The first gap of a non-separable three-dimensional optical lattice, without searching the zone

An atom in the infinite continuum has H = −(∂x² + 2∂y² + 2∂z²) + V, of period 2π in each coordinate, with

V = −2.5 C₁ − 2.5 C₂ − 2 C₃ − C₄ − 2.5 C₅ + 2.5 C₆
C₁ = cos x
C₂ = cos y
C₃ = cos z
C₄ = cos x cos y
C₅ = cos y cos z
C₆ = cos 2x cos y cos z

All quantities are dimensionless, and Eₙ(k) is the nth Bloch level. Bound Δ = min E₂(k) − max E₁(k).

Bounds are rounded outwards (lower ones down, upper ones up). Percentages and bounds on Δ come from the printed numbers.

First compare with separable potentials. For factors in [−1, 1], a product falls short of 1 by at most the sum of their shortfalls, and is at most the mean of their squares. Both bounds are exact at the origin:

−1 + cos x + cos y ≤ C₄ ≤ 1/2 + (1/4) cos 2x + (1/4) cos 2y
−1 + cos y + cos z ≤ C₅ ≤ 1/2 + (1/4) cos 2y + (1/4) cos 2z
−2 + cos 2x + cos y + cos z ≤ C₆ ≤ 1/2 + (1/6) cos 4x + (1/6) cos 2y + (1/6) cos 2z
V ≥ V₋ = −6.75 − 2.5 cos x + 2.25 cos 2x − 0.875 cos 2y + 0.5 cos z − 0.625 cos 2z
V ≤ V₊ = 4.75 − 3.5 cos x + (5/12) cos 4x − 6 cos y + (5/12) cos 2y − 4.5 cos z + (5/12) cos 2z

Their bands are sums of one-dimensional bands, whose edges are periodic or antiperiodic levels. Leaving out the constants:

axis | V₋: band 1 starts above | V₋: band 2 starts above | V₊: band 1 ends below
x | −1.187 | −0.574 | −2.231
y | −0.048 | 0.436 | −3.519
z | −0.101 | 0.740 | −2.371

So E₁ ≤ 4.75 − 2.231 − 3.519 − 2.371 = −3.371 and, exciting along y, E₂ ≥ −6.75 − 1.187 + 0.436 − 0.101 = −7.602. These bounds overlap, so they don't decide whether there is a gap.

Next put walls at x, y, z = ±π. Every Bloch state is allowed by free (Neumann) walls, and every state within hard (Dirichlet) walls obeys any Bloch condition. So at all k, E₂ is at least the second free level N₂, and E₁ at most the first hard level D₁. The box's states separate by parity. Term by term V ≥ −(2.5×1 + 2.5×1 + 2×1 + 1×1 + 2.5×1 + 2.5×1) = −13, and subdividing the cell proves V ≥ v = −10.2.

The factor cosⁿ(x/2) vanishes on the walls, and has ⟨−∂x²⟩ = n²/(8n − 4) and ⟨cos hx⟩ = n!²/[(n − h)!(n + h)!]. The product with n = 2, 3 and 3 has kinetic energy 1/3 + 9/10 + 9/10, and ⟨C₁⟩ = 2/3, ⟨C₂⟩ = 3/4, ⟨C₃⟩ = 3/4, ⟨C₄⟩ = 1/2, ⟨C₅⟩ = 9/16 and ⟨C₆⟩ = 3/32. So D₁ ≤ −4.580.

N₂ is the least of the second all-even free level and the other parities' lowest ones.

In large bases of sines and cosines, Ritz's method and a Schur complement, with V ≥ −10.2 on the omitted functions, give:

walls | first function | its energy | lowest level | second level
free | 1 | 0 | [−4.721, −4.720] | [−1.516, −1.515]
free | sin(z/2) | 1.5 | [−1.869, −1.868] | –
free | sin(y/2) | 1.75 | [−1.149, −1.148] | –
free | sin(x/2) | 1.5 | [−3.45225, −3.45224] | –
free | sin(y/2) sin(z/2) | 2.625 | [0.918, 0.919] | –
free | sin(x/2) sin(z/2) | 3 | [0.168, 0.169] | –
free | sin(x/2) sin(y/2) | 3 | [0.538, 0.539] | –
free | sin(x/2) sin(y/2) sin(z/2) | 3.875 | [2.603, 2.604] | –
hard | cos(x/2) cos(y/2) cos(z/2) | −3.125 | [−4.69063, −4.69062] | –

So N₂ ≥ −3.45225, from the sin(x/2) level, D₁ ≤ −4.69062, and Δ ≥ 1.23837. Conversely, E₂ ≤ −3.45224 at k = (1/2, 0, 0) and E₁ ≥ −4.69063 at (1/2, 1/2, 1/2), so Δ ≤ 1.23839. Reflected in the walls, a box's states are Bloch states, and here the walls lose nothing within the precision. Smaller bases, with at least one function for each level, fall short of that upper bound on Δ as follows.

kinetic energy up to | free functions | N₂ ≥ | D₁ ≤ | Δ ≥ | relative shortfall | time
1 | 9 | −9.04 | −3.12 | −5.92 | 578% | 0.2 s
2.5 | 19 | −7.73 | −3.12 | −4.61 | 472% | 0.6 s
5 | 45 | −6.10 | −3.48 | −2.62 | 312% | 0.2 s
10 | 102 | −4.13 | −4.60 | 0.47 | 62% | 0.2 s
20 | 251 | −3.463 | −4.686 | 1.223 | 1.2% | 0.2 s
40 | 652 | −3.45226 | −4.69060 | 1.23834 | 0.0040% | 0.5 s

Moving one pair of walls to 0 and 2π gives N₂ ≥ −4.718 and D₁ ≤ −3.441 for x; N₂ ≥ −4.713 and D₁ ≤ −1.093 for y; N₂ ≥ −4.701 and D₁ ≤ −1.846 for z. Each of these fails to separate the bands.